Temple and Schur bounds for Cu₅ as a strip of 3 edge-sharing triangles

All 5 sites are Cu²⁺ (s = 1/2). H = Σ J Sᵢ·Sⱼ over 7 bonds (model values, cm⁻¹):
J = 20 on 1–3, 2–3, 2–4, 3–4, 3–5, 4–5
J = 15 on 1–2
Bound E(S), the lowest energy of total spin S, and find the ground state's spin.

Bounds are rounded outwards (lower ones down, upper ones up), and the terms of Schur's sum are rounded up. Errors and differences come from the printed numbers.

With S(…) summing spins, H is H₀ = 20 S(2,5)·S₄ + 20 S(1,2,4,5)·S₃ plus V = 15 S₁·S₂. If S(2,5), S(2,4,5) and S(1,2,4,5) have spins a, b and c, H₀ has Kambe's levels ε = −10 a(a+1) + 10 b(b+1) − 10 c(c+1) + 10 S(S+1) − 15. Also 15 S₁·S₂ ≥ −15×(1/2)×(1/2 + 1) = −11.25.

By Weyl, a sector's nth level is at least its nth ε − 11.25; ρ is this bound for n = 2. Its first Kambe state has ⟨H⟩ = η ≥ E, where each bond of V adds J × projection factors × the dot product of the groups it joins. V's squared elements w to other states follow from 6j symbols, and only nonzero ones are listed. Temple gives E ≥ η − Σw/(ρ − η) if η < ρ. The Schur complement gives E ≥ L if L < ρ and Σ w/(ε − 11.25 − L) ≤ η − L.

S = 1/2, 5 multiplets: (a, b, c) = (1, 1/2, 1) at ε = −40, (1, 1/2, 0) at −20, (0, 1/2, 1) at −20, (1, 3/2, 1) at −10, …
  η = −40 + 15×(2/3)×(1/4) = −37.5, and ρ = −31.25.
  To (0, 1/2, 1) at −20: w = 15²×1/48 = 4.6875
  To (1, 3/2, 1) at −10: w = 15²×1/18 = 12.5
  Temple: E ≥ −37.5 − 17.1875/6.25 ≥ −40.25.
  Schur: L = −38.83 works, as 4.6875/7.58 + 12.5/17.58 ≤ 0.6185 + 0.7111 = 1.3296 ≤ 1.33.

S = 3/2, 4 multiplets: (a, b, c) = (1, 3/2, 2) at ε = −20, (1, 1/2, 1) at −10, (0, 1/2, 1) at 10, (1, 3/2, 1) at 20.
  η = −20 + 15×(1/3)×(3/4) = −16.25, and ρ = −21.25.
  Every w vanishes, so η is a level, but only E ≥ ρ follows.

Diagonalization certifies −38.63677 ≤ E(1/2) ≤ −38.63676. Errors from that upper end, relative to η − E ≈ −37.5 + 38.63676 = 1.13676, with Schur and Ritz keeping the lowest Kambe states exactly:
  Weyl: ≥ −51.25 (1110%)
  Temple: ≥ −40.25 (142%)
  1 state: ≥ −38.83 (17%), ≤ −37.5 (100%)
  3 states: ≥ −38.90 (23%), ≤ −37.76 (77%)
  4 states: ≥ −38.63677 (<0.01%), ≤ −38.63676 (<0.01%)
Schur's bound holds at every size, but need not rise with it.
With the true second level, about −28.9569, in place of ρ, Temple's formula would give −37.5 − 17.1875/8.5431 ≈ −39.51, an error of 77%.

For other spins Weyl gives E(5/2) ≥ 18.75 from (1, 3/2, 2). So S = 1/2 is lowest, by between −21.25 + 38.63676 = 17.38676 and −16.25 + 38.63677 = 22.38677 cm⁻¹.